Gap of an XYZ ferromagnet at its factorizing field on the square lattice with diagonals

Spins ½ sit on the square lattice with diagonals (each site has 4 axial bonds and 4 diagonal bonds). H sums a term h over the bonds: P + (1/2)Q on axial bonds and (1/2)P + (1/2)Q on diagonal bonds, where P projects on |↑↑⟩ − 2|↓↓⟩ and Q on the singlet. Bound the least nonzero level Δ in the limit of large tori.

All bounds are rounded outwards (lower ones down, upper ones up). The percentage width comes from the printed bounds.

In Pauli matrices, h = 3/8 − (13/40)XX′ + (3/40)YY′ + (1/8)ZZ′ − (3/20)(Z + Z′) on axial bonds and h = 1/4 − (9/40)XX′ − (1/40)YY′ − (3/40)(Z + Z′) on diagonal bonds. The two uniform products of |↑⟩ ± (√2/2)|↓⟩ have zero energy, and overlap by 1/3 per site.

Upper bounds. Call one ground state's spin 0 and the orthogonal spin 1. Then h on axial bonds gives 01 the energy 13/20 and 11 the energy 1/5, with amplitude 3/20 for 01 ↔ 10 and −√2/5 for 01 ↔ 11; h on diagonal bonds gives 01 the energy 9/20 and 11 the energy 1/10, with amplitude −1/20 for 01 ↔ 10 and −√2/10 for 01 ↔ 11. Waves of a few flips become orthogonal to both ground states on large tori. One flip spread evenly over all sites costs 4 × 4/5 + 4 × 2/5 = 24/5. The normalized uniform waves of one flip, two on axial bonds and two on diagonal bonds have the matrix [[24/5,−4/5,−2/5], [−4/5,15/2,3/5], [−2/5,3/5,8]], whose lowest level gives Δ ≤ 4.57. The best one-flip Bloch wave found gives Δ ≤ 3.601. Bloch waves of all configurations within 1, 2 moves of one flip (5, 33 per cell, 0.05 s) give 3.564, 3.563, and 99.1% of the best one's weight is on single flips. Allowing up to 4 moves gains nothing in the first 4 digits.

Lower bounds come from H² ≥ γH. In H², products of disjoint bonds are ≥ 0, and adjacent ones obey {h,h′} ≥ −c(h + h′), with c set by the worse parity sector of three spins:
axial then axial, on ↓↑↑, ↑↓↑, ↑↑↓, ↓↓↓: h + h′ = [[9,−5,0,−8], [−5,10,−5,0], [0,−5,9,−8], [−8,0,−8,32]]/20, {h,h′} = [[40,−45,89,−168], [−45,50,−45,80], [89,−45,40,−168], [−168,80,−168,512]]/400, c = 49/180
axial then diagonal, on ↑↑↑, ↓↓↑, ↓↑↓, ↑↓↓: h + h′ = [[6,−8,0,−4], [−8,21,−5,0], [0,−5,10,−5], [−4,0,−5,13]]/20, {h,h′} = [[16,−56,60,−36], [−56,160,−105,57], [60,−105,50,−65], [−36,57,−65,80]]/400, c = 0.2018 ≤ 0.202
diagonal then diagonal, on ↑↑↑, ↓↓↑, ↓↑↓, ↑↓↓: h + h′ = [[4,−4,0,−4], [−4,13,−5,0], [0,−5,10,−5], [−4,0,−5,13]]/20, {h,h′} = [[8,−28,40,−28], [−28,80,−65,41], [40,−65,50,−65], [−28,41,−65,80]]/400, c = 3/20
Also (1/2)h ≤ h² ≤ h on axial bonds and h² = (1/2)h on diagonal bonds. So the weakest bonds, the axial ones, are left with γ = 1/2 − 6 × 49/180 − 8 × 0.202 ≈ −2.7, which proves nothing.

Knabe's argument squares the star of bonds at each site, which counts each adjacent pair once and each h² twice. The star of 8 has gap ≥ 0.44. Then the weakest bonds, the axial ones, are left with γ = 0.44 + 0.44 − 1 ≈ −0.12, which proves nothing.
The triangles of bonds have gap (61 − √705)/40 ≥ 0.861. Square each instead, correct the count of h², and pay c for the adjacent pairs left over. Then the weakest bonds, the axial ones, are left with γ = 4 × 0.861 − 3 − 2 × 49/180 − 4 × 0.202 ≈ −0.91, which proves nothing.

A semidefinite program instead splits H² − γH, sharing out its nearby products and each P and Q among clusters so that every cluster's operator is ≥ 0:
clusters added | shapes so far | unknown weights | Δ ≥ | seconds
three connected sites | 5 | 14 | fails (≈ −0.024) | 0.02
a site with its neighbours and all their mutual bonds | 6 | 53 | 3.497 | 7
loops of 3 and 4 sites | 7 | 57 | 3.497 | 9
all connected sets of 4 | 28 | 240 | 3.497 | 9.5
all connected sets of 5 | 122 | 1767 | 3.542 | 21
two loops with a common bond, up to 7 sites | 123 | 1781 | 3.543 | 26
Without the products of disjoint bonds, the last row would give 1.37.

So 3.543 ≤ Δ ≤ 3.563, a width of 0.56% of the upper bound.